Two spinless fermions on a ring with a well

Two spinless fermions (ħ = m = 1) move in the continuum on a ring of circumference 10, with −5 ≤ x ≤ 5, in the potential v(x) = −2χ[−0.5, 0.5], where χ is 1 on its interval and 0 elsewhere. They have the Rydberg-dressed repulsion w(r) = 1/[1 + (r/2)⁶] along the chord r = (10/π)|sin(πΔx/10)|. E is the lowest level without flux. What does a flux Φ of half a quantum do?

Bounds, including those on w and one-particle levels, are rounded outwards (lower ones down, upper ones up). Tabulated gaps come from the printed numbers.

The lowest one-particle levels are:
Φ | orbital | free wavenumber | energy to first order in v | certified at least
0 | 1 | 0 | 0 − 0.200 | −0.908
0 | 2, 3 | ±(1/5)π | 0.197 − 0.200 ± 0.187 | 0.070, 0.178
0 | 4, 5 | ±(2/5)π | 0.790 − 0.200 ± 0.151 | 0.600, 0.721
½ | 1, 2 | ±(1/10)π | 0.049 − 0.200 ± 0.197 | −0.908, 0.044
½ | 3, 4 | ±(3/10)π | 0.444 − 0.200 ± 0.172 | 0.273, 0.402
Dropping w gives E ≥ −0.908 + 0.070 = −0.838, and w ≥ w(10/π) ≥ 0.057 raises that to −0.781.

A preliminary trial state gives E ≤ −0.69. Bazley's inequality w ≥ P[P(w + c)⁻¹P]⁻¹P − c holds for any projection P and shift c > 0. If P keeps the orbital products with energy under the cutoff −0.69 + c, all others stay at or above −0.69, and a finite matrix gives the bound. For the orbitals (1,2) alone, ⟨w⟩ ≈ 0.176 − 0.002 ≈ 0.174 would become 1/2.337 − 0.3 ≈ 0.128 at c = 0.3. The cutoff −0.39 keeps (1,2) and (1,3), where 1/(w + 0.3) ≈ [[2.337, 0], [0, 1.618]]. From unrounded entries and orbital energies, H becomes [[−0.710, 0], [0, −0.412]], which gives −0.710. The best trial state's main configurations in the first eight orbitals have these uncertified weights.
orbitals | energy | in that matrix's lowest state | in the best trial state
(1,2) | −0.908 + 0.070 = −0.838 | 1.0000 | 0.9631
(1,4) | −0.908 + 0.600 = −0.308 | left out | 0.0353
(3,5) | 0.178 + 0.721 = 0.899 | left out | 0.0012
(2,4) | 0.070 + 0.600 = 0.670 | left out | 0.0003
all others | – | under 0.0005 | 0.0001

Rayleigh–Ritz gives upper bounds, and gaps are relative to w's effect, 0.139.
c | cutoff | states | lower | upper | gap | time
0.3 | −0.39 | 2 | −0.710 | −0.664 | 33% | 50 ms
1 | 0.31 | 5 | −0.7009 | −0.6955 | 3.9% | 50 ms
3 | 2.31 | 21 | −0.69915 | −0.69884 | 0.22% | 60 ms
10 | 9.31 | 70 | −0.69909 | −0.69893 | 0.12% | 80 ms
30 | 29.31 | 232 | −0.69909 | −0.69894 | 0.11% | 0.16 s
So −0.69909 ≤ E ≤ −0.69894. Even without w, the enclosures of the orbital energies would leave a gap of 0.00015. The trial state has ⟨w⟩ ≈ 0.117 and largest natural occupations 0.999, 0.999, 0.001, 0.001.

The same method encloses the other state.
state | bound without w | main orbitals and weight | lower | upper | minus E
lowest level at Φ = ½ | −0.864 | (1,2), 91% | −0.70451 | −0.70436 | [−0.00557, −0.00527]
The flux lowers the ground state by between 0.00527 and 0.00557.

Other repulsions give:
w | ground state at Φ = 0 | at Φ = ½ | shift
0.1/[1 + (r/2)⁶] | [−0.82084, −0.82068] | [−0.84137, −0.84121] | [−0.02069, −0.02037]
0.25/[1 + (r/2)⁶] | [−0.79735, −0.79719] | [−0.81249, −0.81233] | [−0.01530, −0.01498]
0.5/[1 + (r/2)⁶] | [−0.76170, −0.76155] | [−0.77158, −0.77143] | [−0.01003, −0.00973]
1.5/[1 + (r/2)⁶] | [−0.64348, −0.64332] | [−0.64720, −0.64705] | [−0.00388, −0.00357]